The three lowest Pᵉ levels of three bosons on a centre of charge 18, by Lehmann's method

Three identical spinless bosons of unit mass and charge −1 move around a fixed charge Z = 18. In the continuum and in atomic units, H = Σᵢ(pᵢ²/2 − 18/rᵢ) + Σᵢ<ⱼ 1/rᵢⱼ. The sector Pᵉ has L = 1 and even parity, with multiplets at E₁ ≤ E₂ ≤ …. Enclose E₁, E₂ and E₃.

Bounds and ranges are rounded outwards (lower ends down, upper ends up), with c and η rounded up. Gaps and the last table's ranges come from the printed numbers.

For a large nuclear charge Z, first-order perturbation theory gives:
order as Z → ∞ | configuration | energy | at Z = 18
1 | 1s2p3p | −(49/72)Z² + 0.4544Z | −212.32
2 | 1s2p4p | −(21/32)Z² + 0.3744Z | −205.89
3 | 1s2p5p | −(129/200)Z² + 0.3347Z | −202.96
4 | 1s2p6p | −(23/36)Z² + 0.3125Z | −201.38

Lehmann's method needs a proved count of the Pᵉ levels below some ρ. Bazley's inequality 1/r₁₂ ≥ P(P r₁₂ P)⁻¹P gives solvable Hamiltonians below H, where P projects on pairs from a set of hydrogenic and compact Slater-type orbitals. All omitted orbitals of each l are lowered to the first of them (marked ≥) and feel no repulsion, so the lowest state that uses one is infinitely degenerate, and caps every bound.
orbitals | states | cap (core + omitted orbitals) | E₁ ≥ | E₂ ≥ | E₃ ≥ | E₄ ≥
no repulsion | – | – | −220.5 | −212.625 | −208.98 | −207
1s, 2p–6p | 10 | P° + ≥7p at −202.029 | −213.738 | −207.097 | −204.072 | −202.452
1s, 2p–6p + 5 compact | 112 | P° + ≥7p at −201.448 | −212.909 | −206.373 | −203.409 | −201.835
1s, 2p–7p + 14 compact | 738 | P° + ≥8p at −200.596 | −212.763 | −206.250 | −203.283 | −201.691
1s, 2p–9p + 25 compact | 3126 | P° + ≥10p at −199.654 | −212.714 | −206.212 | −203.242 | −201.641

From above, 500 Gaussians exp(−Σ aᵢⱼ rᵢ·rⱼ) times one component of u × v, with u and v linear in the rᵢ, projected on Pᵉ, give E₁ ≤ −212.641732, E₂ ≤ −206.14349 and E₃ ≤ −203.17872. E₁ and E₂ are at least 6.4 apart; E₂ and E₃ are at least 2.9 apart; E₃ and E₄ are at least 1.5 apart. So exactly three levels lie below ρ = −201.641.

If (H − x)(H − ρ)/(H + c) is negative on a j-dimensional trial space, with H + c > 0, at least j levels lie between x and ρ. For normalized Ritz vectors ψᵢ with values Uᵢ, the inverse is needed only on Rᵢ = (H − Uᵢ)ψᵢ, and only from above (Goerisch). Split H into kinetic and potential energy, T + V. In this sector H ≥ −212.714, so a dilation gives 0.81T + V ≥ −212.714/0.81. Hence H + c ≥ 0.19(T + 40) for c = 270.3 ≥ 0.19 × 40 + 212.714/0.81. Heat kernels then give a matrix η ≥ ⟨Rᵢ,(T + 40)⁻¹Rⱼ⟩. As (ρ + c)/0.19 ≤ 362, level i loses about 362ηᵢᵢ/(ρ − Uᵢ) while that is well below the spacings. Otherwise a higher vector's loss can drag down the levels beneath it. The proved bounds solve the whole 3×3 problem, in ball arithmetic.
20 Gaussians (1.2 s):
  U₁ = −212.303, ‖R₁‖² = 12900, η₁₁ = 0.300, proved E₁ ≥ −251.8
  U₂ = −205.696, ‖R₂‖² = 13100, η₂₂ = 0.365, proved E₂ ≥ −227.2
  U₃ = −202.597, ‖R₃‖² = 13700, η₃₃ = 0.476, proved E₃ ≥ −220.9
60 Gaussians (3.6 s):
  U₁ = −212.630, ‖R₁‖² = 3430, loss ≈ 362 × 0.0106/11.0 = 0.35, proved E₁ ≥ −212.976
  U₂ = −206.129, ‖R₂‖² = 2870, loss ≈ 362 × 0.0111/4.49 = 0.89, proved E₂ ≥ −207.080
  U₃ = −203.163, ‖R₃‖² = 3250, loss ≈ 362 × 0.0115/1.52 = 2.7, proved E₃ ≥ −205.71
200 Gaussians (23 s):
  U₁ = −212.64159, ‖R₁‖² = 420, loss ≈ 362 × 1.65×10⁻⁴/11.0 = 0.0054, proved E₁ ≥ −212.64701
  U₂ = −206.1432, ‖R₂‖² = 432, loss ≈ 362 × 2.47×10⁻⁴/4.50 = 0.020, proved E₂ ≥ −206.1631
  U₃ = −203.1784, ‖R₃‖² = 449, loss ≈ 362 × 3.03×10⁻⁴/1.54 = 0.071, proved E₃ ≥ −203.2496
500 Gaussians (110 s):
  U₁ = −212.641732, ‖R₁‖² = 134, loss ≈ 362 × 1.72×10⁻⁵/11.0 = 5.7×10⁻⁴, proved E₁ ≥ −212.642298
  U₂ = −206.14349, ‖R₂‖² = 153, loss ≈ 362 × 2.90×10⁻⁵/4.50 = 0.0023, proved E₂ ≥ −206.14582
  U₃ = −203.17872, ‖R₃‖² = 160, loss ≈ 362 × 3.43×10⁻⁵/1.54 = 0.0081, proved E₃ ≥ −203.18678

Lower bounds with 500 Gaussians, and gaps relative to binding energies of about 14.7, 8.17 and 5.20:
method | E₁ | E₂ | E₃
comparison Hamiltonian | −212.714 (0.49%) | −206.212 (0.84%) | −203.242 (1.2%)
Lehmann without the weight 1/(H + c) | −307.6 (646%) | −240.1 (416%) | −224.9 (418%)
one vector, ρ = the next comparison level | −212.642626 (0.0061%) | −206.14701 (0.043%) | −203.18678 (0.16%)
one vector, ρ = the bound just proved for the level above | −212.642618 (0.0060%) | −206.14695 (0.042%) | −203.18678 (0.16%)
all three vectors together | −212.642298 (0.0039%) | −206.14582 (0.029%) | −203.18678 (0.16%)
For E₁, moving ρ from −206.212 to −201.641 by including the higher vectors narrows the gap by a factor of 1.6.

A core with L = 0 and even parity can't couple with a free boson to Pᵉ. The Pᵉ continuum starts at the lowest P° level of two bosons, which a separate calculation puts in [−197.97806, −197.97791]. The best enclosures follow, with each binding energy also written as 128/ν². The last two columns are the trial states', and uncertified.
i | Eᵢ | Eᵢ − E₁ | binding | ν | ⟨Σrᵢ⟩ | repulsion
1 | [−212.642298, −212.641732] | 0 | [14.66367, 14.66439] | [2.954425, 2.954498] | 1.14 | 7.540
2 | [−206.14582, −206.14349] | [6.4959, 6.4989] | [8.1654, 8.1680] | [3.95865, 3.95929] | 1.79 | 6.225
3 | [−203.18678, −203.17872] | [9.4549, 9.4636] | [5.2006, 5.2089] | [4.9571, 4.9612] | 2.63 | 5.579